The vertical singlet–triplet gap of trans-stilbene, by partitioning

trans-Stilbene, C₁₄H₁₂, has the SMILES C(=C/c1ccccc1)\c1ccccc1, whose order numbers its heavy atoms. It is held planar, with these (y, z) in Å and their images under (y, z) → (−y, −z): C1 (−0.45, −0.50), C3 (0.19, 1.94), C4 (1.28, 2.83), C5 (1.09, 4.21), C6 (−0.20, 4.74), C7 (−1.30, 3.87), C8 (−1.11, 2.50). Hydrogens lie on the outer bisectors, with C–H = 1.09 Å. Ĥ is the Coulomb Hamiltonian of 8 of its 14 valence π electrons (88 electrons in all are frozen) in 8 orbitals: π₄² π₅² π₆² π₇² of Hartree–Fock (RHF) in 6-31G, and the lowest 4 of the 7 virtual π combinations closest to the STO-3G space. Its rounded integrals define a finite-basis problem, not the continuum one. Energies are in mEh, with totals counted from E(RHF) = −536.949 Eh. The Fock levels are π₄ −348, π₅ −338, π₆ −338, π₇ −272 (16% each on C1 and C2), π₈ 151 (16% each on C1 and C2), π₉ 237, π₁₀ 237 and π₁₁ 245 (17% each on C3 and C9). Percentages are uncertified weights of orbitals on atoms and, below, of vectors in excitations i → a of the RHF determinant (only the largest are listed). The active orbitals are then relaxed to minimize the mean energy of the two states below (CASSCF), and keep their names.

Bound G = E(triplet) − E(singlet) between the lowest states of each spin in these orbitals (labels in C₂h), from growing sets of perturbatively selected configurations. Bounds are rounded outwards. Widths are taken from the printed bounds; other table entries, intermediate steps and diagnostics use unrounded values.

As an exception, the bounds on G come from the printed bounds on the two energies. The Ritz bound U is rounded up.

Each set starts from the heaviest configuration in its spin's lowest state, as found by an untimed diagonalization. The kept configurations give a Ritz bound U, with residual r. Replacing Ĥ's block among the others by anything smaller gives a lower bound, as a small Schur complement. Two choices are a flat floor q, and a scaled diagonal U + κ(D − U), with D each configuration's mean energy. The best q and κ are found from that whole block, and proved by Cholesky factorizations. For small r, the scaled bound is usually about U − e₂/κ, where e₂ = Σr²/(D − U) is the second-order correction.

The singlet (900 ¹Ag states) starts from RHF's occupations. Its largest second-order terms are 7.71 (π₅ π₆ → π₉ π₁₀), 5.13 (π₄ π₇ → π₈ π₁₁) and 3.26 (π₄ π₆ → π₈ π₁₀). With a residual norm of 204.04 and q = 182, the flat bound is 91.41 − √(90.59² + 204.04²) ≈ −131.9.
kept | ms | U | ‖r‖ | q | flat bound | e₂ | κ | scaled bound | state that limits κ
1 | 240 | 0.9 | 204 | 182 | −131.9 | 62.1 | 0.37 | −113.5 | 19% π₇² → π₈²
5 | 240 | −10.2 | 200 | 182 | −160.2 | 59.7 | 0.42 | −128.7 | 13% π₅ π₇ → π₈ π₁₀
21 | 230 | −45.3 | 123 | 182 | −103.8 | 18.7 | 0.48 | −83.0 | 20% π₅ → π₈
67 | 220 | −63.0 | 66.3 | 182 | −169.4 | 3.42 | 0.49 | −71.5 | 19% π₅ → π₈
176 | 260 | −66.2 | 27.1 | 189 | −164.9 | 0.544 | 0.53 | −67.5 | 27% π₅ → π₈
405 | 450 | −66.856 | 6.05 | 331 | −66.965 | 0.0256 | 0.61 | −66.903 | 6.2% π₆² π₇ → π₈² π₁₀
With 176 kept, the scaled bound is 0.62 under the uncertified −66.882, and the flat one 98. Plain U − e₂ is no bound: with 1 kept it gives −61.2, above that −66.882.

The triplet (1184 ³Bu states) starts from π₇ → π₈. Left outside is a state that is 41% π₅ → π₁₀, too low for a useful κ. With a residual norm of 185.25 and q = 139, the flat bound is 142.56 − √(3.56² + 185.25²) ≈ −42.8.
kept | ms | U | ‖r‖ | q | flat bound | e₂ | κ | scaled bound | state that limits κ
1 | 260 | 146.2 | 185 | 139 | −42.8 | – | – | – | 41% π₅ → π₁₀
11 | 520 | 119.5 | 176 | 144 | −118.9 | 47.0 | 0.10 | −85.6 | 40% π₅ → π₁₀
28 | 530 | 92.6 | 128 | 152 | −39.1 | 22.8 | 0.24 | 17.3 | 42% π₆ → π₈
81 | 530 | 72.5 | 74.3 | 152 | −91.9 | 5.48 | 0.30 | 46.3 | 39% π₆ → π₈
223 | 580 | 67.4 | 40.1 | 196 | −64.9 | 1.46 | 0.43 | 62.9 | 41% π₆ → π₈
533 | 1200 | 65.75 | 11.2 | 371 | 65.20 | 0.105 | 0.56 | 65.53 | 14% π₅² → π₈ π₁₀
With 223 kept, the scaled bound is 2.7 under the uncertified 65.623, and the flat one 130. Plain U − e₂ is no bound: with 11 kept it gives 72.5, above that 65.623. Ignoring the signs outside the kept 223, as Gershgorin's discs do, would cut κ from 0.43 to −0.66.

Factorizations show that no other symmetry of either spin in this space falls below its bound. Row by row, with the better lower bound, G lies in [−43.7, 259.7], [−75.4, 248.2], [62.6, 175.6], [109.3, 144.0], [129.1, 134.9] and [132.386, 132.653]. The last is [3.6024, 3.6097] eV, with a width of 0.20% of the uncertified |G| = 132.5 mEh. In this space the singlet is lower, as row 3 is the first to show.